A contact force in a quadratic-plus-quartic potential

(a) A particle on the line has H = −d²/dx² − δ(x) + V with V = 2x⁴ + x²/2 (ħ²/2m = 1). Enclose its lowest energy E₀.
(b) As in (a), with H = −d²/dx² − 2δ(x) + V.
(c) As in (a), with H = −d²/dx² − 4δ(x) + V.

Bounds are rounded outwards (lower ones down, upper ones up). Gaps and percentages come from the rounded numbers as printed.

(a) The ground state is even, so work on x > 0. The energy is ∫(ψ′² + Vψ²) − (1/2)ψ(0)². Completing the square with any W gives ∫((ψ′ + Wψ)² + Uψ²), with U = V + W′ − W², plus a boundary term. The boundary term is (W(0) − 1/2)ψ(0)², so W(0) = 1/2 gives E₀ ≥ inf U.

For W = 1/2, U = 2x⁴ + x²/2 − 1/4, and
  U + 1/4 = 2x⁴ + x²/2 ≥ 0
so E₀ ≥ −1/4 = −0.25.

With W = 1/2 + ax, inf U is largest near a = 0.872. For W = 1/2 + x, U = 2x⁴ + x²/2 + 1 − (x² + x + 1/4), and
  U − 3/16 = 2x⁴ − x²/2 − x + 9/16 = x(x − 1/2)²(2x + 2) + (x − 3/4)² ≥ 0
so E₀ ≥ 3/16 > 0.187.

With W = 1/2 + ax + bx², inf U is largest near a = 0.793 and b = 0.678. For W = 1/2 + 4x/5 + 7x²/10, U = 2x⁴ + x²/2 + 7x/5 + 4/5 − (49x⁴/100 + 28x³/25 + 67x²/50 + 4x/5 + 1/4), and
  U − 133/250 = x(x − 3/4)²(151x/100 + 229/200) + (9/320)(x − 4/5)² + 3x/3200 ≥ 0
so E₀ ≥ 133/250 = 0.532.

Upper bound. In this form of the energy a trial state needs no condition at 0. Take ψ = (1 + 5x/2)φ with φ = e^(−5x/2), so that ψ′/φ = −25x/4. Averaging over the normalized φ², ⟨xⁿ⁺¹⟩/⟨xⁿ⟩ = (n + 1)/5, so ⟨x⟩ = 1/5, ⟨x²⟩ = 2/25, ⟨x³⟩ = 6/125, ⟨x⁴⟩ = 24/625, ⟨x⁵⟩ = 24/625 and ⟨x⁶⟩ = 144/3125. Then
  norm = ⟨25x²/4 + 5x + 1⟩ = 1/2 + 1 + 1 = 5/2
  kinetic = ⟨625x²/16⟩ = 25/8
  potential = ⟨25x⁶/2 + 10x⁵ + 41x⁴/8 + 5x³/2 + x²/2⟩ = 72/125 + 48/125 + 123/625 + 3/25 + 1/25 = 823/625
Also ψ(0)²/∫φ² = 5, so E₀ ≤ (25/8 + 823/625 − 5/2)/(5/2) = 9709/12500 < 0.777.

So 0.532 ≤ E₀ ≤ 0.777, a gap of 28% of the height above the sum of min V and the bare contact level (0.878). Numerically (uncertified) E₀ ≈ 0.6276. On the same scale the lower bounds −0.250, 0.187 and 0.532 miss it by 100%, 50% and 11%, and the upper by 17%.

(b) The energy is ∫(ψ′² + Vψ²) − ψ(0)². The boundary term is (W(0) − 1)ψ(0)², so W(0) = 1 gives E₀ ≥ inf U.

For W = 1, U = 2x⁴ + x²/2 − 1, and
  U + 1 = 2x⁴ + x²/2 ≥ 0
so E₀ ≥ −1.

With W = 1 + ax, inf U is largest near a = 0.433. For W = 1 + x/2, U = 2x⁴ + x²/2 + 1/2 − (x²/4 + x + 1), and
  U + 5/6 = 2x⁴ + x²/4 − x + 1/3 = (x − 1/2)²(2x² + 2x + 1) + (3/4)(x − 1/3)² ≥ 0
so E₀ ≥ −5/6 > −0.834.

With W = 1 + ax + bx², inf U is largest near a = 0.428 and b = 0.701. For W = 1 + 13x/30 + 7x²/10, U = 2x⁴ + x²/2 + 7x/5 + 13/30 − (49x⁴/100 + 91x³/150 + 1429x²/900 + 13x/15 + 1), and
  U + 44/75 = (x − 2/3)²(151x²/100 + 211x/150 + 19/900) + (43/450)(x − 1/3)² ≥ 0
so E₀ ≥ −44/75 > −0.587.

Upper bound. Take ψ = (1 + 3x/2)φ with φ = e^(−5x/2), so that ψ′/φ = −15x/4 − 1. Averaging over the normalized φ², ⟨xⁿ⁺¹⟩/⟨xⁿ⟩ = (n + 1)/5, so ⟨x⟩ = 1/5, ⟨x²⟩ = 2/25, ⟨x³⟩ = 6/125, ⟨x⁴⟩ = 24/625, ⟨x⁵⟩ = 24/625 and ⟨x⁶⟩ = 144/3125. Then
  norm = ⟨9x²/4 + 3x + 1⟩ = 9/50 + 3/5 + 1 = 89/50
  kinetic = ⟨225x²/16 + 15x/2 + 1⟩ = 9/8 + 3/2 + 1 = 29/8
  potential = ⟨9x⁶/2 + 6x⁵ + 25x⁴/8 + 3x³/2 + x²/2⟩ = 648/3125 + 144/625 + 3/25 + 9/125 + 1/25 = 2093/3125
Also ψ(0)²/∫φ² = 5, so E₀ ≤ (29/8 + 2093/3125 − 5)/(89/50) < −0.396.

So −0.587 ≤ E₀ ≤ −0.396, a gap of 38% of the height above the sum of min V and the bare contact level (0.502). Numerically (uncertified) E₀ ≈ −0.4978. On the same scale the lower bounds −1.000, −0.834 and −0.587 miss it by 100%, 67% and 18%, and the upper by 20%.

(c) The energy is ∫(ψ′² + Vψ²) − 2ψ(0)². The boundary term is (W(0) − 2)ψ(0)², so W(0) = 2 gives E₀ ≥ inf U.

For W = 2, U = 2x⁴ + x²/2 − 4, and
  U + 4 = 2x⁴ + x²/2 ≥ 0
so E₀ ≥ −4.

With W = 2 + ax + bx², inf U is largest near a = 0.112 and b = 0.402. For W = 2 + 7x/64 + 3x²/8, U = 2x⁴ + x²/2 + 3x/4 + 7/64 − (9x⁴/64 + 21x³/256 + 6193x²/4096 + 7x/16 + 4), and
  U + 249/64 = (119/64)x²(x − 1/2)² + (455/256)x(x − 5/12)² + 53x²/12288 + 145x/36864 ≥ 0
so E₀ ≥ −249/64 > −3.891.

Upper bound. Take ψ = (1 + x)φ with φ = e^(−3x), so that ψ′/φ = −3x − 2. Averaging over the normalized φ², ⟨xⁿ⁺¹⟩/⟨xⁿ⟩ = (n + 1)/6, so ⟨x⟩ = 1/6, ⟨x²⟩ = 1/18, ⟨x³⟩ = 1/36, ⟨x⁴⟩ = 1/54, ⟨x⁵⟩ = 5/324 and ⟨x⁶⟩ = 5/324. Then
  norm = ⟨x² + 2x + 1⟩ = 1/18 + 1/3 + 1 = 25/18
  kinetic = ⟨9x² + 12x + 4⟩ = 1/2 + 2 + 4 = 13/2
  potential = ⟨2x⁶ + 4x⁵ + 5x⁴/2 + x³ + x²/2⟩ = 5/162 + 5/81 + 5/108 + 1/36 + 1/36 = 7/36
Also ψ(0)²/∫φ² = 6, so E₀ ≤ (13/2 + 7/36 − 12)/(25/18) = −191/50 = −3.82.

Take ψ = (1 + 2x + 8x²/3)φ with φ = e^(−4x), so that ψ′/φ = −32x²/3 − 8x/3 − 2. Averaging over the normalized φ², ⟨xⁿ⁺¹⟩/⟨xⁿ⟩ = (n + 1)/8, so ⟨x⟩ = 1/8, ⟨x²⟩ = 1/32, ⟨x³⟩ = 3/256, ⟨x⁴⟩ = 3/512, ⟨x⁵⟩ = 15/4096, ⟨x⁶⟩ = 45/16384, ⟨x⁷⟩ = 315/131072 and ⟨x⁸⟩ = 315/131072. Then
  norm = ⟨64x⁴/9 + 32x³/3 + 28x²/3 + 4x + 1⟩ = 1/24 + 1/8 + 7/24 + 1/2 + 1 = 47/24
  kinetic = ⟨1024x⁴/9 + 512x³/9 + 448x²/9 + 32x/3 + 4⟩ = 2/3 + 2/3 + 14/9 + 4/3 + 4 = 74/9
  potential = ⟨128x⁸/9 + 64x⁷/3 + 200x⁶/9 + 40x⁵/3 + 20x⁴/3 + 2x³ + x²/2⟩ = 35/1024 + 105/2048 + 125/2048 + 25/512 + 5/128 + 3/128 + 1/64 = 35/128
Also ψ(0)²/∫φ² = 8, so E₀ ≤ (74/9 + 35/128 − 16)/(47/24) = −8645/2256 < −3.832.

So −3.891 ≤ E₀ ≤ −3.832, a gap of 37% of the height above the sum of min V and the bare contact level (0.160). Numerically (uncertified) E₀ ≈ −3.8397. On the same scale the lower bounds −4.000 and −3.891 miss it by 100% and 32%, and the upper bounds −3.820 and −3.832 by 12% and 4.8%.